Choosing moments to bound the energy of guanine in the Hubbard model

The molecule is C₅H₅N₅O, with the SMILES NC1=NC2=C(N=CN2)C(=O)N1. Its 11 heavy atoms, numbered in that order, have one π orbital each, and the 12 bonds are 1–2–…–8, 9–10, 2–11, 4–8, 5–9 and 9–11. The Hamiltonian is H = −t Σ hᵢⱼ + Σ εᵢnᵢ + U Σ nᵢ↑nᵢ↓, where hᵢⱼ = Σσ (c†ᵢσ cⱼσ + h.c.) hops along a bond. Here t = 1 and U = 6, so energies are in units of t. The site energy εᵢ is −4.5 on nitrogens 1, 8 and 11, −0.5 on nitrogens 3 and 6, −1 on oxygen 10, and 0 elsewhere.

E₀ is the lowest energy of this finite lattice model with 14 π electrons. Which of 10 families of constraints raise a lower bound on it most?

Bounds are rounded outwards (lower ones down, upper ones up), and in the table of candidates, shares between 1.5% and 2% are rounded down. Unless stated otherwise, gaps and percentages come from the printed numbers.

The Hückel levels are −5.056, −4.936, −4.592, −2.023, −1.585, −1.391, −0.531, 0.598, 0.825, 1.217 and 1.975, so 14 free electrons close a shell below a gap of 1.129, at a total of −40.23. With the interaction, the best determinant found, which breaks spin symmetry with |n↑ − n↓| up to 0.93, gives E₀ ≤ −14.3617, and a Lanczos vector of spin 0 over 108,900 determinants gives E₀ ≤ −15.3355. Their difference, 0.9738, serves as the correlation energy.

A ground state makes the matrix ⟨A†B⟩ positive semidefinite for A, B in any list of operators, and has ⟨A†(Σnᵢ − 14)⟩ = 0, so the least ⟨H⟩ under these conditions is a lower bound. The first list has 1, cᵢσ, nᵢ, nᵢ↑nᵢ↓, cᵢ↑cᵢ↓, the spins Sᵢ and their adjoints. Averaging over spin rotations leaves 407 unknown moments, and the bound is −21.7377. No state has the optimal moments found. They make atom 9 empty, single and double with probabilities p₀ = 0.000, p₁ = 1.000 and p₂ = 0.000, for which Cauchy–Schwarz limits √(⟨h₅₉⟩² + ⟨h₉,₁₀⟩² + ⟨h₉,₁₁⟩²) to √(8p₁)(√p₀ + √p₂) = 0.00, yet they have √(0.898² + 1.648² + 0.485²) = 1.94.

At atom 2 the equations of motion are
  [c₂↑, H] = −c₁↑ − c₃↑ − c₁₁↑ + 6n₂↓c₂↑,
  [n₂↓c₂↑, H] = 6n₂↓c₂↑ − (n₂↓c₁↑ − S⁻₂c₁↓ + c†₁↓c₂↑c₂↓) − (n₂↓c₃↑ − S⁻₂c₃↓ + c†₃↓c₂↑c₂↓) − (n₂↓c₁₁↑ − S⁻₂c₁₁↓ + c†₁₁↓c₂↑c₂↓).
They suggest some of these 10 candidates, each taken together with adjoints, spin-rotated images and i ↔ j:
- Hubbard operators: nᵢ↓cᵢ↑ on the 11 atoms
- bond hops: c†ᵢσ cⱼσ′ on the 12 bonds
- bond pairs: cᵢσ cⱼσ′ on the 12 bonds
- spin-dressed electrons: Sᶻᵢcⱼ↑ + S⁻ᵢcⱼ↓ on the 12 bonds
- charge-dressed electrons: nᵢcⱼ↑ on the 12 bonds
- pair-dressed holes: c†ⱼ↓cᵢ↑cᵢ↓ on the 12 bonds
- spin twists: Sᵢ×Sⱼ on the 12 bonds
- two-site density matrices: ρ ⪰ 0 on the 12 bonds
- three-site density matrices: ρ ⪰ 0 on the 17 connected triples
- stationarity conditions: ⟨[H, A†B]⟩ = 0, true of any eigenstate, for A and B of the form cᵢ↑ or nᵢ↓cᵢ↑

Each round tries every candidate left. The table gives the share of the remaining gap that it closes, and the best is kept. A row ends when its family is kept, and too large means over 3500 moments. Nothing tried in round 6 reaches 2%, so we stop there. Figures for sets whose bounds aren't printed use unrounded values.

candidate | round 1 | round 2 | round 3 | round 4 | round 5 | round 6
Hubbard operators | 85%
bond hops | 81% | 18% | 12% | 1% | too large | too large
bond pairs | 52% | 1% | 0% | 1% | 0.5% | 1.8%
spin-dressed electrons | 0% | 65%
charge-dressed electrons | 61% | 22% | 12% | 10% | too large | too large
pair-dressed holes | 55% | 6% | 8% | 13%
spin twists | 0% | 0% | 16% | 0% | 0% | 0%
two-site density matrices | 48% | 1% | 3% | 0% | 0% | 0%
three-site density matrices | 83% | 37% | 36%
stationarity conditions | 0% | 8% | 2% | 6% | 7%

round | added | moments | largest block | seconds for the kept set | E₀ ≥ | gap/correlation energy
1 | Hubbard operators | 572 | 22 | 0.1 | −16.2723 | 96%
2 | spin-dressed electrons | 1251 | 46 | 0.8 | −15.6676 | 34%
3 | three-site density matrices | 2220 | 46 | 6.5 | −15.5478 | 22%
4 | pair-dressed holes | 3104 | 70 | 9.1 | −15.5203 | 19%
5 | stationarity conditions | 3229 | 70 | 13 | −15.5068 | 18%

The spin-dressed electrons work together with the Hubbard operators: they raise the bound by under 0.001 in round 1, but by 0.6047 in round 2. Once the Hubbard operators are in, the gain from three-site density matrices falls from 5.297 to 0.345. Leaving one family out of the final set multiplies its gap by 2.9 (Hubbard operators), 2.5 (spin-dressed electrons), 1.73 (three-site density matrices), 1.16 (pair-dressed holes) and 1.08 (stationarity conditions).

Here are some uncertified moments of the optima found, beside the trial state's. Spin correlations are left out where the energy needn't fix them yet.

moment | round 1 | round 2 | round 5 | trial state
⟨n₁⟩ | 1.923 | 1.946 | 1.950 | 1.949
⟨n₂⟩ | 1.022 | 1.040 | 1.037 | 1.035
⟨n₃⟩ | 1.050 | 1.064 | 1.064 | 1.063
⟨n₄⟩ | 1.028 | 1.032 | 1.029 | 1.029
⟨n₅⟩ | 1.068 | 1.019 | 1.025 | 1.018
⟨n₁↑n₁↓⟩ | 0.923 | 0.946 | 0.950 | 0.949
⟨n₂↑n₂↓⟩ | 0.068 | 0.098 | 0.096 | 0.096
⟨n₃↑n₃↓⟩ | 0.093 | 0.108 | 0.108 | 0.107
⟨n₄↑n₄↓⟩ | 0.088 | 0.099 | 0.098 | 0.098
⟨n₅↑n₅↓⟩ | 0.131 | 0.093 | 0.097 | 0.094
⟨h₁₂⟩ | 0.546 | 0.442 | 0.426 | 0.430
⟨h₂₃⟩ | 0.934 | 1.020 | 1.010 | 1.071
⟨h₂,₁₁⟩ | 0.562 | 0.457 | 0.455 | 0.418
⟨h₃₄⟩ | 0.872 | 0.747 | 0.699 | 0.578
⟨h₄₅⟩ | 0.829 | 0.878 | 0.918 | 0.950
⟨S₁·S₂⟩ | – | −0.013 | −0.011 | −0.011
⟨S₂·S₃⟩ | – | −0.505 | −0.482 | −0.535
⟨S₂·S₁₁⟩ | – | −0.019 | −0.020 | −0.012
⟨S₃·S₄⟩ | – | −0.319 | −0.265 | −0.178

The mean occupations per one-electron orbital, each rounded on its own, are:

level | round 1 | round 2 | round 5 | trial state
−5.056 | 1.984 | 1.976 | 1.979 | 1.980
−4.936 | 1.986 | 1.980 | 1.980 | 1.980
−4.592 | 1.997 | 1.996 | 1.996 | 1.995
−2.023 | 1.867 | 1.754 | 1.739 | 1.716
−1.585 | 1.650 | 1.649 | 1.636 | 1.614
−1.391 | 1.543 | 1.571 | 1.558 | 1.565
−0.531 | 1.281 | 1.390 | 1.383 | 1.405
0.598 | 0.619 | 0.604 | 0.590 | 0.607
0.825 | 0.507 | 0.483 | 0.504 | 0.463
1.217 | 0.353 | 0.356 | 0.365 | 0.382
1.975 | 0.212 | 0.239 | 0.269 | 0.292

With the multipliers checked in interval arithmetic, the families kept give −15.5068 ≤ E₀ ≤ −15.3355.